Closed-form bounds for a C₂₄H₁₈ hydrocarbon with four hexagons in the Hubbard model

The molecule is C₂₄H₁₈, with the SMILES C=Cc1c2ccccc2cc2ccc(C=Cc3ccccc3)cc12. Its 24 carbons, numbered in that order, have one π orbital each, and the 27 bonds are 1–2–…–22, 23–24, 3–24, 4–9, 11–24, 14–23 and 17–22. The Hamiltonian is H = −t Σ hᵢⱼ + U Σ nᵢ↑nᵢ↓, where hᵢⱼ = Σσ (c†ᵢσ cⱼσ + h.c.) hops along a bond. Here t = 1 and U = 6, so energies are in units of t.

We bracket E₀, the lowest energy of this finite lattice model with 24 π electrons, from the bond graph and its spectrum. Working figures are rounded, while bounds come from interval arithmetic.

Bounds are rounded outwards (lower ones down, upper ones up), and working figures to the nearest. Gaps and percentages come from the printed bounds, and a percentage after “at least” is rounded down.

The graph is bipartite, with the 12 atoms 1, 3, 5, 7, 9, 11, 13, 15, 17, 19, 21 and 23 on one sublattice and 12 on the other, so by Lieb's theorem the ground state has spin 0. Its adjacency matrix A has no zero eigenvalues, and the eigenvalues are ±x, where y = x² solves y¹² − 27y¹¹ + 314y¹⁰ − … + 64 = 0. So x = 2.48542, 2.17927, 2.04403, 1.70731, 1.60723, 1.32855, 1.09063, 1 (three times), 0.58981 and 0.30813. Dropping the repulsion gives E₀ ≥ −2Σx ≥ −32.681.

At half filling the repulsion equals 3Σ(nᵢ − 1)². Give each atom all of its repulsion and half of each hop. Its d neighbours act as one orbital with hopping √d/2, so that star's lowest energy is 1.5 − √(2.25 + d). With one of degree 1, 16 of degree 2 and seven of degree 3, E₀ ≥ −0.3028 − 16×0.5616 − 7×0.7913 = −14.8275.

Langer and Mattis's bound splits H − 36 by spin, into two copies of Tσ + 1.5Σsᵢ(nᵢσ − ½), where Tσ is one spin's hopping and sᵢ = 2nᵢ,−σ − 1 = ±1 is conserved. With s the diagonal matrix of those signs, each is at least −½tr√(A² + 2.25 − 1.5(As + sA)). Changing sign on one sublattice reverses only the last term, so by concavity it can be dropped:
E₀ ≥ 36 − tr√(A² + 2.25) ≈ 36 − 2(2.9030 + 2.6456 + 2.5354 + 2.2726 + 2.1985 + 2.0038 + 1.8546 + 3×1.8028 + 1.6118 + 1.5313) = −13.9300, and the certified bound is E₀ ≥ −13.930.

For upper bounds, let the two spins fill the negative levels of −A with opposite staggered potentials ±Δ. At Δ = 2.6, with ω = √(x² + Δ²), each eigenvalue ±x contributes −x²/ω to the hopping energy and Δ/ω to the total staggered moment.

x | eigenvalues | ω | x²/ω | Δ/ω
2.48542 | 2 | 3.59685 | 1.71742 | 0.72285
2.17927 | 2 | 3.39252 | 1.39991 | 0.76639
2.04403 | 2 | 3.30727 | 1.26330 | 0.78615
1.70731 | 2 | 3.11045 | 0.93713 | 0.83589
1.60723 | 2 | 3.05666 | 0.84510 | 0.85060
1.32855 | 2 | 2.91977 | 0.60452 | 0.89048
1.09063 | 2 | 2.81948 | 0.42188 | 0.92216
1.00000 | 6 | 2.78568 | 0.35898 | 0.93334
0.58981 | 2 | 2.66606 | 0.13048 | 0.97522
0.30813 | 2 | 2.61819 | 0.03626 | 0.99305

The hopping energy is −16.86588, and the moment per atom is m = 0.878568. Each atom's double occupancy is (1 − mᵢ²)/4, and uneven moments only lower the total, so this spin-density wave's repulsion is at most 36(1 − m²) ≈ 8.21226, and E₀ ≤ −8.653. A self-consistent unrestricted determinant reaches −8.676, with |n↑ − n↓| = 0.94 (1), 0.89 (2, 5, 6, 7, 8, 10, 12, 13, 15, 16, 18, 19, 20, 21, 22, 23), 0.85 (3) and 0.84 (4, 9, 11, 14, 17, 24) on the atoms in brackets.

A product of singlets puts the six-electron ground state on the hexagons {4, 5, 6, 7, 8, 9}, {11, 12, 13, 14, 23, 24} and {17, 18, 19, 20, 21, 22} (at most −2.6485 each) and the two-electron one on 2–3 and 15–16 (3 − √13 = −0.6056 each), and leaves one electron on each of atoms 1 and 10. The other seven bonds average to zero, so E₀ ≤ −9.156.

With the product of singlets, −13.930 ≤ E₀ ≤ −9.156, a gap of 52% of that state's binding energy from separate atoms. A matrix-product state of bond dimension 200 reaches −11.101, so at least 40% of that gap is on the upper side. Redoing the closed-form constructions at other U, with Δ retuned (to 0, the free determinant, for U ≤ 1), gives:

U | E₀ ≥ | ≤ spin-density wave | ≤ product of singlets | gap to the best of these
0.5 | −29.869 | −29.680 | −25.356 | 0.64%
1 | −27.407 | −26.680 | −22.926 | 2.7%
2 | −23.344 | −20.681 | −18.700 | 13%
4 | −17.633 | −12.429 | −12.662 | 39%
8 | −11.399 | −6.599 | −7.088 | 61%
16 | −6.404 | −3.355 | −3.673 | 74%